Casimir bounds for spins 5/2 on an 8-site fragment of the face-centred cubic lattice

All 8 sites have spin s = 5/2. H = Σ J Sᵢ·Sⱼ over 13 bonds:
J = 1 on 1–2, 2–4, 2–5, 2–6, 3–4, 4–5, 4–7, 5–6, 5–7, 5–8, 6–7, 6–8, 7–8
Bound E₀, the lowest of its 1,679,616 energies, by splitting H into solvable pieces.

Bounds are rounded outwards (lower ones down, upper ones up). Gaps, the slack and its shares come from the printed numbers.

If H is a sum of pieces, E₀ is at least the sum of their lowest eigenvalues. S(A) sums the spins on the sites A, so S(A)² = Σ s(s+1) + 2Σ Sᵢ·Sⱼ. Two such spins of sizes a and b, coupled to c (written a ⊗ b → c), have S(A)·S(B) = [c(c+1) − a(a+1) − b(b+1)]/2. Images are under (1 3)(2 4)(6 7).

Minimizing each bond, E₀ ≥ −13×(5/2)×(5/2 + 1) = −113.75. That would need S₅·S(2,4,6,7,8) = −5×8.75 = −43.75, below its minimum −33.75.

A star is a site with some of its neighbours. A linear program shares the couplings among stars:
  0.5 S₅·S(2,4,6,7,8) ≥ −0.5×(5/2)×(25/2 + 1) = −16.875
  0.5 S₂·S(1,4,6) ≥ −0.5×(5/2)×(15/2 + 1) = −10.625; likewise S₄·S(2,3,7)
  0.5 S₂·S(1,5,6) ≥ −0.5×(5/2)×(15/2 + 1) = −10.625; likewise S₄·S(3,5,7)
  0.5 S₆·S(5,7,8) ≥ −0.5×(5/2)×(15/2 + 1) = −10.625; likewise S₇·S(5,6,8)
  0.5 S₈·S(5,6,7) ≥ −0.5×(5/2)×(15/2 + 1) = −10.625
Pairs in several pieces get their full J: 2×0.5 = 1 on 1–2, 2–4, 2–5, 2–6, 5–6, 5–8, 6–7, 6–8 (and pairs equivalent by symmetry). So E₀ ≥ −16.875 − 2×10.625 − 2×10.625 − 2×10.625 − 10.625 = −91.25. No weights do better: ⟨Sᵢ·Sⱼ⟩ = −8.75 on 1–2, 3–4, 5–8, 6–7; −6.25 on 2–4, 2–5, 2–6, 4–5, 4–7, 5–6, 5–7, 6–8, 7–8 obeys all such inequalities at this energy. But it makes S(5,6,7,8)² = 35 + 2×(−4×6.25 − 2×8.75) = −50, below its minimum 0.

Adding triangles and tetrahedra:
  0.5 S(5,6,7,8)² ≥ 0
  S₂·S(1,6) ≥ −(5/2)×(5 + 1) = −15; likewise S₄·S(3,7)
  0.5 S(2,4,5)² ≥ 0.5×(1/2)×(3/2) = 0.375
Subtract the squares' s(s+1) terms, 3.5×8.75 = 30.625. So E₀ ≥ −2×15 + 0.375 − 30.625 = −60.25. Bicliques such as S(2,7)·S(4,5,6) gain nothing.

S(A)², S(B)² and S(A)·S(B) commute, so mixed pieces are solvable too, bonded or not:
  0.5 S₂·S(1,4,5,6) + 0.078 S(1,4,5,6)² is least at 5/2 ⊗ 8 → 11/2: 0.5×(−22.5) + 0.078×72 = −5.634 [2 images]
  0.198 S₂·S(1,5,6) + 0.038 S(1,5,6)² is least at 5/2 ⊗ 13/2 → 4: 0.198×(−18.75) + 0.038×48.75 = −1.86 [2 images]
  S₈·S(5,6,7) + 0.384 S(5,6,7)² is least at 5/2 ⊗ 5/2 → 0: (−8.75) + 0.384×8.75 = −5.39
  −0.232 S₁·S(4,5) + 0.073 S(4,5)² is least at 5/2 ⊗ 3 → 11/2: −0.232×7.5 + 0.073×12 = −0.864 [2 images]
  0.302 S₂·S(1,6) − 0.038 S(1,6)² is least at 5/2 ⊗ 5 → 5/2: 0.302×(−15) − 0.038×30 = −5.67 [2 images]
  −0.156 S₆·S(1,4) + 0.038 S(1,4)² is least at 5/2 ⊗ 5 → 15/2: −0.156×12.5 + 0.038×30 = −0.81 [2 images]
  0.232 S₆·S₇ ≥ −0.232×(5/2)×(5/2 + 1) = −2.03
Pairs in several pieces get their full J: 0.5 + 0.302 + 0.198 = 1 on 1–2, 2–6; 0.156 + 0.076 − 0.232 = 0 on 1–4, 1–5; 0.156 + 0.076 − 0.076 − 0.156 = 0 on 1–6; 2×0.5 = 1 on 2–4; 0.5 + 0.198 + 0.156 + 0.146 = 1 on 2–5; 0.156 − 0.156 = 0 on 2–7; 0.768 + 0.156 + 0.076 = 1 on 5–6; 0.768 + 0.232 = 1 on 6–7 (and pairs equivalent by symmetry). Subtract the squares' s(s+1) terms, 2.296×8.75 = 20.09. So E₀ ≥ −2×5.634 − 2×1.86 − 5.39 − 2×0.864 − 2×5.67 − 2×0.81 − 2.03 − 20.09 = −57.186.

Any state's mean energy bounds E₀ from above. A collinear state with 2, 3, 5, 7 down frustrates 2–5, 5–7, 6–8 and gives −10×6.25 + 3×6.25 = −43.75. In a coupled state Sᵢ acts as gᵢS(A) (projection theorem), with g = 1 at first. Joining A to B adds the energy K times the product S(A)·S(B), where K = Σ J gᵢgⱼ over the bonds between them:
  Align S(2,3) to 5: g = 1/2.
  Align S(4,6) to 5: g = 1/2.
  Align S(5,7) to 5: g = 1/2, inner bonds 1×6.25 = 6.25.
  S(5,7) with S₈, 5 ⊗ 5/2 → 5/2: product (8.75 − 30 − 8.75)/2 = −15, K = 2×1×(1/2) = 1, energy −15; g scales by (30 − 15)/8.75 = 12/7 and −5/7.
  S(4,6) with S(5,7,8), 5 ⊗ 5/2 → 5/2: product (8.75 − 30 − 8.75)/2 = −15, K = 4×1×(1/2)×(6/7) + 1×(−5/7)×(1/2) = 19/14, energy −285/14; g scales by (30 − 15)/8.75 = 12/7 and −5/7.
  S(2,3) with S(4…8), 5 ⊗ 5/2 → 5/2: product (8.75 − 30 − 8.75)/2 = −15, K = 3×1×(1/2)×(6/7) + 1×(−30/49)×(1/2) = 48/49, energy −720/49; g scales by (30 − 15)/8.75 = 12/7 and −5/7.
  S₁ with S(2…8), 5/2 ⊗ 5/2 → 0: product (0 − 8.75 − 8.75)/2 = −8.75, K = 1×(6/7) = 6/7, energy −7.5.
So E₀ ≤ 6.25 − 15 − 285/14 − 720/49 − 7.5 < −51.301, with S = 0.

method | certified E₀ | relative gap to −53.964
13 bonds | ≥ −113.750 | 111%
+ 74 stars | ≥ −91.250 | 69%
+ 8 triangles and tetrahedra | ≥ −60.250 | 12%
+ 14 bicliques | ≥ −60.250 | 12%
12 pieces as above | ≥ −57.186 | 6.0%
best mixed pieces found (0.1 s) | ≥ −56.765 | 5.2%
SDP, ⟨O†O⟩ ≥ 0 for O linear in the spins (16 moments, <0.1 s) | ≥ −64.497 | 20%
SDP, O quadratic (230 moments, 0.1 s) | ≥ −54.477 | 0.95%
collinear | ≤ −43.750 | 19%
coupled | ≤ −51.301 | 4.9%
matrix-product state (80 multiplets kept, S = 0, 0.9 s) | ≤ −53.964 | 0

Uncertified ⟨Sᵢ·Sⱼ⟩, averaged over images, in the matrix-product state (coupled state in brackets): −7.43 (−6.96) on 1–2, −4.93 (−6.43) on 2–4, −2.46 (−0.92) on 2–5, −6.66 (−6.43) on 2–6, 0.54 (−0.09) on 5–6, −8.11 (−7.50) on 5–8, −7.30 (−6.43) on 6–7, −0.81 (−1.07) on 6–8. The last split's slack, −53.964 + 57.186 = 3.222, divides among its pieces by how far their means in that state (from unrounded correlations) exceed their minima:
piece | mean | minimum | share with images
S₈·S(5,6,7) + 0.384 S(5,6,7)² | −4.41 | −5.39 | 30%
0.302 S₂·S(1,6) − 0.038 S(1,6)² | −5.377 | −5.67 | 18%
−0.232 S₁·S(4,5) + 0.073 S(4,5)² | −0.62 | −0.864 | 15%
0.198 S₂·S(1,5,6) + 0.038 S(1,5,6)² | −1.66 | −1.86 | 12%
0.232 S₆·S₇ | −1.69 | −2.03 | 11%
0.5 S₂·S(1,4,5,6) + 0.078 S(1,4,5,6)² | −5.484 | −5.634 | 9%
−0.156 S₆·S(1,4) + 0.038 S(1,4)² | −0.745 | −0.81 | 4%
Rounding makes the shares total 99%.